An exciton in a dielectric quantum well

Both carriers lie in the midplane of a slab of width L = 4, with 7/3 times its surroundings' permittivity, so v = 1/r + 2Σ 0.4ⁿ/√(r² + 16n²) over n ≥ 1. In excitonic units the relative motion in the continuum plane has H = −½∇² + V, with V = −v. Enclose E, the third level with angular momentum m = 1.

Bounds are rounded outwards (lower ones down, upper ones up), and coefficients so as to lower each tangent and raise the parabola. Gaps and percentages come from the printed numbers.

On radial functions, with measure r dr, H = −½(d²/dr² + (1/r)d/dr) + 0.5/r² + V. Near 0, v ≈ 1/r + 0.2554, and far out v ≈ (7/3)/r − (1120/27)/r³. Since V ≥ −(7/3)/r, the Coulomb level with two nodes, n = 7/2, gives E ≥ −(7/3)²/(2·3.5²) = −2/9. V is convex in 1/r, so it lies above its tangent at r = 7.4, −0.0477 − 1.669/r. Hence E ≥ −0.0477 − 1.669²/(2·3.5²) ≥ −0.1614. V is concave in r², so it lies below the parabola −0.1921 + 0.0002109r² that touches at r = 17. Its frequency is ω = √0.0004218, so E ≤ −0.1921 + 6ω ≤ −0.0688.

Some values, each from the unrounded v:
r | r·v | V | tangent | parabola
0.4 | 1.10 | −2.75 | −4.22 | −0.192
1 | 1.25 | −1.25 | −1.72 | −0.192
3 | 1.64 | −0.546 | −0.604 | −0.190
6 | 1.94 | −0.324 | −0.326 | −0.185
9 | 2.08 | −0.232 | −0.233 | −0.175
10 | 2.12 | −0.212 | −0.215 | −0.171
20 | 2.25 | −0.113 | −0.131 | −0.108
30 | 2.29 | −0.0764 | −0.103 | −0.00229
60 | 2.32 | −0.0387 | −0.0755 | 0.567

Temple's E ≥ ⟨H⟩ − variance/(ρ − ⟨H⟩) needs a floor ρ under all but three levels of m = 1. The tangent at r = 11, with n = 9/2, gives −0.0233 − 1.886²/(2·4.5²) ≥ −0.1112. That is used as ρ.

Lehmann's and Ritz's bounds from r (1 + (α − 2/3)r)exp(−αr), with a geometric sequence of α chosen afresh in each row. The moments (uncertified) are Ritz's, and the variance is that of the mixture with the highest Temple bound. Gaps are relative to the binding at the best upper bound.
functions | first α | ratio | ⟨r⟩ | ⟨v⟩ | variance | lower | upper | gap/binding | seconds, given the α
3 | 0.39 | 1.2 | 13.2 | 0.210 | 7.6e-5 | −0.1382 | −0.1349 | 0.024 | 0.03
4 | 0.4 | 1.3 | 12.3 | 0.230 | 1.5e-5 | −0.13659 | −0.13605 | 0.0040 | 0.2
5 | 0.4 | 1.2 | 11.8 | 0.237 | 3.8e-6 | −0.13641 | −0.13629 | 8.8e-4 | 0.03
7 | 0.3 | 1.2 | 11.8 | 0.237 | 2.7e-8 | −0.1363142 | −0.1363131 | 8.1e-6 | 0.03
10 | 0.3 | 1.2 | 11.8 | 0.237 | 9.5e-10 | −0.136313157 | −0.136313122 | 2.6e-7 | 0.04

So −0.136313157 ≤ E ≤ −0.136313122. Half of the variance comes from r < 10 with three functions, and from r < 25 with 10. Relative to the binding energy, the earlier lower bounds fall short of the best upper one by 63% (Coulomb) and 18% (tangent).

Varying L:
L | tangent | parabola | lower | upper
1.4 | −0.2022 | −0.0743 | −0.17165 | −0.17164
2.8 | −0.1778 | −0.0715 | −0.14890 | −0.14889
4 | −0.1614 | −0.0688 | −0.13632 | −0.13631
5.6 | −0.1447 | −0.0654 | −0.12424 | −0.12423
11.2 | −0.1106 | −0.0555 | −0.09991 | −0.09990